Which operators carry a lower bound: 8 electrons in 6 orbitals of the triplet [N]C(=N)OO with the three bonds at C each 32° out of plane

The triplet CH₂N₂O₂ (SMILES [N]C(=N)OO, with its heavy atoms numbered from the left), with the three bonds at C each 32° out of plane. Bond lengths in Å: C–N3 1.32. We keep 8 electrons in 6 localized ROHF/6-31G orbitals of the triplet, and freeze the other 30. Filled in the mean field: 1 = sp(N1), 2 = sp(N3), 3 = π(C–N3). Half filled: 4 = p(N1), 5 = p′(N1). Empty: 6 = π*(C–N3).

Let a_p and b_p remove an up and a down electron from orbital p, and E_pq = a_p†a_q + b_p†b_q. Then H = Σ h_pq E_pq + ½ Σ (pq|rs) (E_pq E_rs − δ_qr E_ps) is defined by these rounded integrals, with h_pq = h_qp and (pq|rs) = (qp|rs) = (rs|pq). Any others are set to zero. That can drop small repulsion integrals, apart from their mean field, which we add to h. With that and the rounding, this H is only a model of the active space. Energies are in millihartree.
h11 = −3645, h22 = −3215, h33 = −3065, h44 = −3368, h55 = −3347, h66 = −2802, h12 = 14, h13 = −55, h14 = −5, h15 = −98, h16 = 6, h23 = −3, h24 = −67, h25 = 120, h34 = −51, h35 = −203, h36 = 239, h46 = 32, h56 = −26
(11|11) = 751, (11|22) = 222, (11|33) = 289, (11|44) = 626, (11|55) = 615, (11|66) = 270, (22|22) = 768, (22|33) = 416, (22|44) = 250, (22|55) = 281, (22|66) = 476, (33|33) = 470, (33|44) = 317, (33|55) = 342, (33|66) = 481, (44|44) = 657, (44|55) = 582, (44|66) = 302, (55|55) = 634, (55|66) = 324, (66|66) = 517
(14|14) = 103, (15|15) = 101, (23|23) = 29, (25|25) = 15, (26|26) = 44, (35|35) = 43, (36|36) = 163, (45|45) = 31, (56|56) = 19
(11|16) = −21, (11|24) = 31, (11|25) = −43, (11|34) = 26, (11|35) = 98, (11|46) = −49, (11|56) = −29, (22|15) = 29, (22|16) = 14, (22|24) = −51, (22|25) = 45, (22|34) = −27, (22|35) = −61, (22|36) = −151, (22|46) = 35, (22|56) = 60, (33|15) = 21, (33|35) = −35, (33|36) = 21, (33|46) = 14, (44|13) = 12, (44|16) = −13, (44|24) = 32, (44|25) = −38, (44|34) = 29, (44|35) = 83, (44|46) = −46, (44|56) = −23, (55|24) = 23, (55|25) = −40, (55|34) = 22, (55|35) = 89, (55|46) = −35, (55|56) = −21, (66|15) = 19, (66|24) = −15, (66|34) = −13, (66|35) = −49, (66|46) = 22, (66|56) = 18
(13|15) = 23, (14|16) = −15, (15|36) = −18, (23|25) = −12, (23|26) = −34, (24|35) = 12, (24|36) = 17, (25|26) = 14, (25|35) = −15, (25|36) = −13, (34|36) = 13, (35|46) = −16, (35|56) = −14, (36|46) = −14, (36|56) = −46

E₀ is the lowest energy of this finite-basis H for 8 electrons with total spin 1. ⟨H⟩ is linear in the moments γ_pq = ⟨E_pq⟩ and Γ(pq|rs) = ⟨E_pq E_rs⟩ − δ_qr γ_ps, the spin-free one- and two-electron reduced density matrices (RDMs). As H is real, we can take the state to be real, with γ_pq = γ_qp and Γ(pq|rs) = Γ(rs|pq) = Γ(qp|sr). Minimizing ⟨H⟩ over all values of the moments that meet a chosen set of necessary conditions is a semidefinite program, and gives a lower bound (the variational 2-RDM method, or bootstrap).

Our operators are the excitations E_pq, the triplet excitations M_pq = √6 b_p†a_q, the singlet pairs S_pq = b_q a_p + b_p a_q, the triplet pairs T_pq = √6 a_q a_p, the hole pairs S† and T†, and c_p = √2 a_p and c†. The square roots only clear fractions. Averaging a state over all directions of its spin leaves γ and Γ unchanged, so we always do so, for trial states too. Then γ and Γ determine the averages of our operators' products. Normal ordering gives
⟨E_pq†E_rs⟩ = δ_pr γ_qs + Γ(qp|rs)
⟨M_pq†M_rs⟩ = 3δ_pr γ_qs − Γ(qp|rs) − 2Γ(qs|rp)
⟨S_pq†S_rs⟩ = Γ(pr|qs) + Γ(ps|qr)
⟨T_pq†T_rs⟩ = Γ(pr|qs) − Γ(ps|qr)
For holes, add 2δ_pq w_rs + 2δ_rs w_pq − δ_ps w_rq − δ_rq w_ps to each Γ(pq|rs), where w = δ − γ.

The N-representability conditions that we impose are:
- Sum rules, two for the number of electrons and one for the total spin: Σ γ_pp = 8, Σ_r Γ(pq|rr) = 7γ_pq and Σ Γ(pq|qp) = −20.
- Box bounds: 0 ≤ γ_pp ≤ 2, 0 ≤ Γ(pp|qq) ≤ 4, and any other γ is within ±1 and Γ within ±2.
- ⟨A†A⟩ ≥ 0 for each single operator A above.
- The square O†O has ⟨O†O⟩ ≥ 0 for every real combination O of the operators in a chosen basis, so that their moment matrix ⟨A†B⟩ is positive semidefinite. It has a block for each type of operator, and the constant 1 counts as type E. Complete blocks give the P (S, T), Q (S†, T†) and G (E, M) conditions.

This H is small enough to diagonalize, so we do that first. To make a trial state, we take the main kets of the exact lowest state, and optimize and round their amplitudes. This trial state, which we don't normalize, gives an upper bound. In its kets, pq creates the singlet pair a_p†b_q† + a_q†b_p†, pp creates a_p†b_p†, and a lone p creates a_p†.
ψ = 100|11 22 33 4 5⟩ − 25|11 22 66 4 5⟩ + 11|11 22 66 3 4⟩ + 9|11 22 35 4 6⟩ + 7|11 22 33 4 6⟩ + 5|11 22 55 3 6⟩ + 3|11 22 36 4 5⟩ − 3|11 22 44 5 6⟩ − 3|11 22 66 3 5⟩ − 3|11 33 66 4 5⟩ − 2|11 22 33 5 6⟩ + 2|22 36 55 1 4⟩ + |11 36 44 2 5⟩
Its energy is U ≈ −15826.662, and its correlation energy, counted from its first ket, is 52. The orbitals hold 2.00, 2.00, 1.86, 1.00, 0.99 and 0.16 electrons, each rounded separately. By the gap we mean U minus the lower bound, and by a gain or loss a rise or fall of the lower bound. We also use E₀ to judge our progress and decide when to stop.

We start with all 157 operators in the basis. The bound is then −15839.69, and the gap is 13.03. Adding the T1 and T2 conditions as well, ⟨O†O + OO†⟩ ≥ 0 for every cubic O, would leave 2.654. The question is which of our operators the bound needs, if we let the gap grow to a limit of about 43. Choices are made before rounding, and ties or very near ties are broken arbitrarily. Gains, losses and computed bounds follow from the rounded gaps, so a very small gain or loss shows as zero. Moments, matrix entries, weights and other diagnostics are each rounded from unrounded values, so they can disagree in the last digits, or show as zero when small. Numbers are computed in floating point unless they are called proved. Proved bounds are rounded outwards, and the windows between them come from the printed numbers, as do percentages. By the minimizer we mean the optimal moments, taken near their analytic centre if they aren't unique.

Leaving aside the smallest blocks:
block | operators | gap without it | gap with no other block
E | 37 | 292.8 | 155.7
M | 36 | 16.84 | 2172
S | 21 | 16.26 | 5380
S† | 21 | 63.7 | 4542
T | 15 | 13.03 | 10097
T† | 15 | 14.98 | 9505

The dual solution is a certificate: it writes ⟨H⟩ as the bound plus nonnegative terms, such as weighted squares. A term's slack is its value in ψ, so the slacks add up to the gap and show where the bound, or ψ, falls short. In a tight certificate, an operator's square can therefore have a large weight only if the operator nearly annihilates ψ. A certificate's split into squares isn't unique, so squares that we quote in different places can come from different splits.

These are some of the certificate's main squares:
weight | operator | slack
151 | E66 + 0.95 E33 + 0.94 E22 − 3.5 + … | 1.2
126 | S22† + 0.16 S25† − 0.13 S36† − 0.1 S24† + … | 0.5
103 | S36† + 0.43 S33† − 0.18 S35† + 0.14 S16† + … | 0.6
79 | E36 − 0.33 E22 + 0.31 E63 + 0.7 + … | 1.3
35 | M36 + 0.44 M33 + 0.28 M26 − 0.24 M63 + … | 2.4
23 | S66 + 0.3 S46 + 0.27 S33 − 0.26 S35 + … | 0.4
The sum E33 + E66 counts the electrons in π(C–N3) and π*(C–N3) together, and that number fluctuates much less than its parts: its variance is 0.020 in ψ, against 0.27 for E66 alone.
Since S22† puts an electron into the nearly full sp(N3), it nearly annihilates ψ, and its square averages to only 0.0033 there.
Since S36† puts an electron into the nearly full π(C–N3), it nearly annihilates ψ, and its square averages to only 0.0035 there.

We first remove the whole of blocks T, c and c†, which leaves a gap of 13.03. We then try removing each operator in turn, and drop E11, E12, E32, M12, M14, M23, M25, M32, M42, M51, S11, S12, S14, S15 and S23, which add little. That leaves a gap of 13.24. From here we remove one operator at a time. Removing an operator is like adding an infinite ε to its diagonal entry in the moment matrix. As ε grows, the bound falls at the rate Z, the operator's diagonal entry in the certificate's Gram matrix. But Z shrinks as other operators take over, at first over the range r = −Z/(dZ/dε). So Zr is a rough guide to the loss. It is usually too low, and far too low if the others can't take over fully. One extra solve gives Z and r for every operator, from the interior-point solver's Hessian on the central path at a barrier weight of gap/200. The first time, we try every removal by solving again. After that we try the four with the least Zr, five at random, and those that lost least when last tried. We take the one that loses least, and the tables show it with a random sample of the others that we tried.

Next we remove these, with the gap after each: T46† → 13.27; M61 → 13.30; E41 → 13.33; S26 → 13.36; S16 → 13.39; M41 → 13.43; M31 → 13.48; M13 → 13.51; M21 → 13.54; M11 → 13.55; E14 → 13.59; S25 → 13.64; M52 → 13.70; M62 → 13.78; M22 → 13.86; S13 → 13.94.

With 99 operators left, the gap is 13.94. We try 12 removals, and show 8.
operator | Z | r | Zr | loss
E46 | 12 | 0.26 | 3.1 | 4.87
M16 | 4.0 | 0.031 | 0.12 | 0.14
M34 | 0.84 | 0.19 | 0.16 | 0.11
M43 | 0.051 | 1.7 | 0.087 | 0.12
M44 | 0.056 | 2.1 | 0.12 | 0.10
S34† | 5.7 | 0.10 | 0.57 | 0.98
T13† | 15 | 0.034 | 0.51 | 0.33
T15† | 31 | 0.019 | 0.59 | 0.39
We remove M44, which flips the spin in p(N1).

With 98 operators left, the gap is 14.04. We try 12 removals, and show 7.
operator | Z | r | Zr | loss
E31 | 1.5 | 0.14 | 0.21 | 0.15
M15 | 3.2 | 0.042 | 0.13 | 0.12
M16 | 3.9 | 0.031 | 0.12 | 0.13
M34 | 0.77 | 0.19 | 0.15 | 0.09
M43 | 0.054 | 1.8 | 0.10 | 0.16
T12† | 21 | 0.030 | 0.63 | 0.52
T35† | 2.3 | 0.10 | 0.23 | 0.34
We remove M34, which moves an electron from p(N1) to π(C–N3) and flips its spin.

Next we remove these, with the gap after each: E62 → 14.24; M15 → 14.36; M16 → 14.47; M43 → 14.60; S24 → 14.72; E31 → 14.83; S45 → 14.90.

With 90 operators left, the gap is 14.90. We try 10 removals, and show 6.
operator | Z | r | Zr | loss
E21 | 4.0 | 0.035 | 0.14 | 0.11
E26 | 8.3 | 0.037 | 0.31 | 0.57
M45 | 0.14 | 1.3 | 0.18 | 0.23
S22 | 0.072 | 2.4 | 0.17 | 0.21
S12† | 26 | 0.018 | 0.47 | 0.86
S35† | 15 | 0.11 | 1.7 | 12.22
We remove E21, which moves an electron from sp(N1) to sp(N3).

Next we remove these, with the gap after each: M24 → 15.15; M45 → 15.36.

With 87 operators left, the gap is 15.36. We try 13 removals, and show 6.
operator | Z | r | Zr | loss
E23 | 5.8 | 0.044 | 0.26 | 0.28
M33 | 6.5 | 0.13 | 0.85 | 1.01
S22 | 0.072 | 2.4 | 0.17 | 0.21
S16† | 15 | 0.040 | 0.60 | 4.38
S33† | 33 | 0.17 | 5.6 | 32.3
T25† | 18 | 0.095 | 1.7 | 1.41
We remove S22, which takes a singlet pair from sp(N3).

Next we remove these, with the gap after each: E61 → 15.83; E13 → 16.05.

With 84 operators left, the gap is 16.05. We try 13 removals, and show 7.
operator | Z | r | Zr | loss
E23 | 6.1 | 0.045 | 0.27 | 0.31
E26 | 7.3 | 0.035 | 0.26 | 0.34
M26 | 2.1 | 0.12 | 0.25 | 0.36
M64 | 0.13 | 2.0 | 0.26 | 0.37
S46 | 5.4 | 0.16 | 0.86 | 0.98
S55 | 5.1 | 0.052 | 0.27 | 0.33
T13† | 13 | 0.067 | 0.87 | 0.99
We remove E23, which moves an electron from π(C–N3) to sp(N3).
The new minimizer has Γ(23|43) = 0.031 (0.000 in ψ; coefficient 0 in ⟨H⟩) and γ33 = 1.824 (1.858 in ψ). For A = E23, B = E34, C = E45 and D = E35,
⟨A†A⟩ = γ33 + Γ(23|32) = 0.019
⟨A†B⟩ = Γ(23|43) = 0.031, ⟨B†B⟩ = γ44 + Γ(34|43) = 0.053
⟨A†C⟩ = Γ(23|54) = −0.018, ⟨B†C⟩ = Γ(34|54) = 0.002, ⟨C†C⟩ = γ55 + Γ(45|54) = 0.018
⟨A†D⟩ = Γ(23|53) = −0.015, ⟨B†D⟩ = γ45 + Γ(34|53) = 0.059, ⟨C†D⟩ = Γ(35|54) = −0.015, ⟨D†D⟩ = γ55 + Γ(35|53) = 0.18
So O = A − 0.7B + 0.6C + 0.3D has ⟨O†O⟩ = −0.038, against 0.040 in ψ.

Next we remove these, with the gap after each: M64 → 16.66; M35 → 17.04.

With 81 operators left, the gap is 17.04. We try 10 removals, and show 7.
operator | Z | r | Zr | loss
E26 | 7.0 | 0.045 | 0.32 | 0.72
E55 | 8.9 | 0.032 | 0.28 | 0.50
M26 | 1.9 | 0.16 | 0.30 | 0.60
S44 | 3.5 | 0.15 | 0.53 | 0.63
S55 | 5.7 | 0.054 | 0.31 | 0.39
T26† | 28 | 0.076 | 2.1 | 2.76
T56† | 0.32 | 1.5 | 0.48 | 0.46
We remove S55, which takes a singlet pair from p′(N1).
The new minimizer has Γ(56|56) = −0.04 (0.00 in ψ; coefficient 19 in ⟨H⟩, counting every term with this moment) and Γ(35|55) = 0.034 (0.001 in ψ; coefficient 178 in ⟨H⟩). For A = S55, B = S66, C = S35 and D = S33,
⟨A†A⟩ = 2Γ(55|55) = 0
⟨A†B⟩ = 2Γ(56|56) = −0.072, ⟨B†B⟩ = 2Γ(66|66) = 0.33
⟨A†C⟩ = 2Γ(35|55) = 0.07, ⟨B†C⟩ = 2Γ(36|56) = 0.17, ⟨C†C⟩ = Γ(33|55) + Γ(35|53) = 0.88
⟨A†D⟩ = 2Γ(35|35) = −0.05, ⟨B†D⟩ = 2Γ(36|36) = −0.89, ⟨C†D⟩ = 2Γ(33|35) = 0.21, ⟨D†D⟩ = 2Γ(33|33) = 3.57
So O = A + 0.7B − 0.3C + 0.2D has ⟨O†O⟩ = −0.12, against 0.036 in ψ.

Next we remove these, with the gap after each: S36 → 17.66; M66 → 17.94.

With 78 operators left, the gap is 17.94. We try 11 removals, and show 8.
operator | Z | r | Zr | loss
1 | 1970 | 0.0019 | 3.7 | 9.05
E25 | 28 | 0.052 | 1.5 | 5.65
E26 | 6.7 | 0.046 | 0.31 | 0.56
E64 | 1.3 | 0.80 | 1.0 | 1.91
M26 | 1.8 | 0.15 | 0.27 | 0.52
M55 | 0.16 | 1.7 | 0.27 | 0.71
S12† | 29 | 0.012 | 0.35 | 1.16
T56† | 0.36 | 1.4 | 0.50 | 0.46
We remove T56†, which puts a triplet pair into p′(N1) and π*(C–N3).
The new minimizer has γ66 = 0.32 (0.16 in ψ). For A = T36† and B = T56†,
⟨A†A⟩ = 6 − 3γ33 − 3γ66 + Γ(33|66) − Γ(36|63) = 0.005
⟨A†B⟩ = −3γ35 + Γ(35|66) − Γ(36|65) = −0.28, ⟨B†B⟩ = 6 − 3γ55 − 3γ66 + Γ(55|66) − Γ(56|65) = 2.84
So O = A + 0.1B has ⟨O†O⟩ = −0.023, against 0.053 in ψ.

Next we remove these, with the gap after each: E55 → 18.90; M26 → 19.43.

With 75 operators left, the gap is 19.43. We try 11 removals, and show 7.
operator | Z | r | Zr | loss
E26 | 6.9 | 0.051 | 0.35 | 0.52
E52 | 0.50 | 1.0 | 0.50 | 0.88
E53 | 1.4 | 1.1 | 1.5 | 3.46
M55 | 0.13 | 1.8 | 0.23 | 0.60
S34 | 0.78 | 0.58 | 0.45 | 0.76
T13† | 15 | 0.067 | 1.0 | 3.75
T45† | 0.33 | 1.2 | 0.40 | 0.77
We remove E26, which moves an electron from π*(C–N3) to sp(N3).
The new minimizer has Γ(26|62) = −0.29 (−0.16 in ψ; coefficient 44 in ⟨H⟩), Γ(26|65) = −0.079 (0.00 in ψ; coefficient 0 in ⟨H⟩), Γ(26|54) = 0.067 (0.00 in ψ; coefficient 0 in ⟨H⟩), γ55 = 0.92, γ66 = 0.330, Γ(45|54) = −0.89, Γ(45|65) = 0.00 and Γ(56|65) = −0.26. For O = E26 − 0.7 E45 + 0.6 E56,
⟨O†O⟩ = [γ66 + Γ(26|62)] + 0.49[γ55 + Γ(45|54)] + 0.36[γ66 + Γ(56|65)] − 1.4Γ(26|54) + 1.2Γ(26|65) − 0.84Γ(45|65) = 0.040 + 0.015 + 0.025 − 0.094 − 0.095 + 0.000 = −0.109, against 0.048 in ψ.

Next we remove these, with the gap after each: M55 → 20.50; S44 → 21.10.

With 72 operators left, the gap is 21.10. We try 10 removals, and show 6.
operator | Z | r | Zr | loss
M53 | 0.84 | 2.8 | 2.4 | 3.83
S34 | 0.68 | 0.56 | 0.38 | 0.61
S35 | 1.1 | 0.42 | 0.46 | 0.94
S12† | 30 | 0.012 | 0.36 | 2.41
S46† | 1.1 | 1.5 | 1.7 | 59.8
T35† | 4.5 | 0.14 | 0.63 | 0.62
We remove S34, which takes a singlet pair from π(C–N3) and p(N1).
The new minimizer has Γ(56|65) = −0.27 (−0.06 in ψ; coefficient 19 in ⟨H⟩) and Γ(46|65) = 0.09 (0.01 in ψ; coefficient 0 in ⟨H⟩). For A = S56, B = S46, C = S34 and D = S35,
⟨A†A⟩ = Γ(55|66) + Γ(56|65) = 0.076
⟨A†B⟩ = Γ(45|66) + Γ(46|65) = 0.078, ⟨B†B⟩ = Γ(44|66) + Γ(46|64) = 0.147
⟨A†C⟩ = Γ(35|46) + Γ(36|45) = 0.156, ⟨B†C⟩ = Γ(34|46) + Γ(36|44) = −0.028, ⟨C†C⟩ = Γ(33|44) + Γ(34|43) = 0.87
⟨A†D⟩ = Γ(35|56) + Γ(36|55) = 0.155, ⟨B†D⟩ = Γ(34|56) + Γ(36|54) = −0.039, ⟨C†D⟩ = Γ(33|45) + Γ(34|53) = 0.08, ⟨D†D⟩ = Γ(33|55) + Γ(35|53) = 0.92
So O = A − 0.5B − 0.2C − 0.2D has ⟨O†O⟩ = −0.025, against 0.10 in ψ.

Next we remove these, with the gap after each: S56 → 21.98; S35 → 22.50.

With 69 operators left, the gap is 22.50. We try 10 removals, and show 8.
operator | Z | r | Zr | loss
1 | 2813 | 0.012 | 34 | 157.1
E51 | 0.91 | 1.1 | 1.0 | 1.12
E54 | 2.7 | 0.19 | 0.51 | 2.08
M33 | 10 | 0.34 | 3.4 | 3.62
S33 | 0.33 | 1.1 | 0.36 | 0.47
S12† | 32 | 0.012 | 0.38 | 2.03
T35† | 4.1 | 0.16 | 0.66 | 0.84
T45† | 0.29 | 1.5 | 0.44 | 0.90
We remove S33, which takes a singlet pair from π(C–N3).
The new minimizer has Γ(46|66) = −0.088 (0.01 in ψ; coefficient 44 in ⟨H⟩), Γ(33|33) = 1.78, Γ(34|36) = −0.01, Γ(36|36) = −0.41, Γ(44|66) = 0.29, Γ(46|64) = −0.13 and Γ(66|66) = 0.110. For O = S66 + 0.7 S46 + 0.2 S33,
⟨O†O⟩ = 2Γ(66|66) + 0.49[Γ(44|66) + Γ(46|64)] + 0.08Γ(33|33) + 2.8Γ(46|66) + 0.8Γ(36|36) + 0.56Γ(34|36) = 0.220 + 0.078 + 0.142 − 0.246 − 0.328 − 0.006 = −0.140, against 0.10 in ψ.

Next we remove these, with the gap after each: S46 → 22.97; S66 → 22.97; T36† → 23.56; E52 → 24.82.

With 64 operators left, the gap is 24.82. We try 13 removals, and show 7.
operator | Z | r | Zr | loss
E43 | 2.2 | 0.68 | 1.5 | 1.85
E44 | 26 | 0.11 | 2.9 | 8.0
E51 | 1.0 | 1.1 | 1.1 | 1.33
M65 | 0.78 | 1.6 | 1.2 | 2.23
S12† | 29 | 0.012 | 0.35 | 2.27
T16† | 8.8 | 0.052 | 0.46 | 2.55
T45† | 0.32 | 2.0 | 0.64 | 1.40
We remove E51, which moves an electron from sp(N1) to p′(N1).

Next we remove these, with the gap after each: E42 → 27.23; M54 → 29.01; E54 → 30.4; T45† → 32.0; M65 → 34.0; M46 → 35.2.

With 57 operators left, the gap is 35.2. We try 11 removals, and show 7.
operator | Z | r | Zr | loss
E43 | 3.1 | 0.77 | 2.4 | 2.6
M36 | 4.8 | 0.16 | 0.77 | 1.0
M63 | 0.25 | 1.6 | 0.40 | 0.5
S11† | 96 | 0.46 | 44 | 580
S33† | 43 | 0.34 | 15 | 70.9
S35† | 16 | 0.20 | 3.2 | 143.6
S45† | 9.2 | 0.24 | 2.2 | 12.9
We remove M63, which moves an electron from π(C–N3) to π*(C–N3) and flips its spin.

With 56 operators left, the gap is 35.7. We try 10 removals, and show 8.
operator | Z | r | Zr | loss
E15 | 55 | 0.066 | 3.6 | 72.4
E33 | 156 | 0.31 | 48 | 198.1
E53 | 2.7 | 0.90 | 2.4 | 5.4
M36 | 1.5 | 0.27 | 0.41 | 0.6
M56 | 0.81 | 0.39 | 0.32 | 0.5
S12† | 32 | 0.024 | 0.77 | 13.1
T16† | 10 | 0.089 | 0.89 | 1.7
T23† | 22 | 0.082 | 1.8 | 3.0
We remove M56, which moves an electron from π*(C–N3) to p′(N1) and flips its spin.
The new minimizer has Γ(33|35) = 0.20 (0.01 in ψ; coefficient −70 in ⟨H⟩) and Γ(33|66) = 0.47 (0.05 in ψ). For A = M33, B = M36, C = M56 and D = M53,
⟨A†A⟩ = 3γ33 − 3Γ(33|33) = 0.127
⟨A†B⟩ = 3γ36 − 3Γ(33|36) = −0.024, ⟨B†B⟩ = 3γ66 − 2Γ(33|66) − Γ(36|63) = 0.45
⟨A†C⟩ = −Γ(33|56) − 2Γ(35|63) = −0.029, ⟨B†C⟩ = −2Γ(35|66) − Γ(36|65) = −0.36, ⟨C†C⟩ = 3γ66 − 2Γ(55|66) − Γ(56|65) = 0.65
⟨A†D⟩ = −3Γ(33|35) = −0.591, ⟨B†D⟩ = −3Γ(35|36) = −0.18, ⟨C†D⟩ = 3γ36 − Γ(35|56) − 2Γ(36|55) = −0.17, ⟨D†D⟩ = 3γ33 − 2Γ(33|55) − Γ(35|53) = 2.95
So O = A + 0.4B + 0.3C + 0.2D has ⟨O†O⟩ = −0.033, against 0.22 in ψ.

Next we remove these, with the gap after each: M36 → 36.3; T16† → 37.6; T26† → 39.6; T23† → 41.9.

Every removal that we try now would take the gap past our limit, so we stop. A check of all the removals shows that the cheapest, of M33, would raise it to 43.8. We end with these 51 operators, for which the bound is −15868.6 and the gap is 41.9:
Complete blocks: S†
Block E: all but E11, E12, E13, E14, E21, E23, E26, E31, E32, E41, E42, E51, E52, E54, E55, E61 and E62
Block M: M33, M53
Block T†: T12†, T13†, T14†, T15†, T24†, T25†, T34†, T35†

Losses don't add. Two operators that can stand in for each other lose more together than the sum, and two that need each other lose less. We try a random 40 of the 823 pairs that share an orbital or a block. These are the three that lose most relative to the sum, the two that lose least, and three more at random:
A | B | without A | without B | without both
E33 | E36 | 281 | 304 | 514
E33 | S36† | 281 | 142.6 | 667
E36 | S66† | 304 | 102.8 | 718
E63 | S33† | 166.8 | 83.2 | 504
S11† | S26† | 582 | 199.0 | 781
S24† | T12† | 9.2 | 11.7 | 12.0
S36† | T35† | 142.6 | 60.7 | 203.3
T15† | T35† | 86.1 | 60.7 | 88.0

The sum-of-squares certificate for the conditions that we chose, rounded to rational numbers and verified in exact arithmetic, proves E₀ ≥ −15868.6. These are some of its main squares:
weight | operator | slack
261 | E22 + 0.73 E66 + 0.56 E33 − 3.1 + … | 4.5
112 | E36 + 0.61 E33 + 0.61 E66 − 1.2 + … | 3.4
98 | E15 − 0.31 E44 − 0.27 E24 + 0.24 E35 + … | 1.9
83 | S22† − 0.2 S36† + 0.16 S25† + 0.13 S66† + … | 1.9
32 | E24 + 0.71 E33 + 0.52 E66 − 1.61 + … | 4.3
24 | E45 − 0.36 E46 − 0.35 E66 + 0.58 + … | 2.3
The sum E33 + E66 counts the electrons in π(C–N3) and π*(C–N3) together, and that number fluctuates much less than its parts: its variance is 0.020 in ψ, against 0.24 for E33 alone.

With the trial state, we have proved −15868.6 ≤ E₀ ≤ −15826.6, a window of 42.0, or 81% of ψ's correlation energy. Our earlier diagonalization gave E₀ ≈ −15828.4, so the lower bound is off by 40.2 and the upper by 1.8.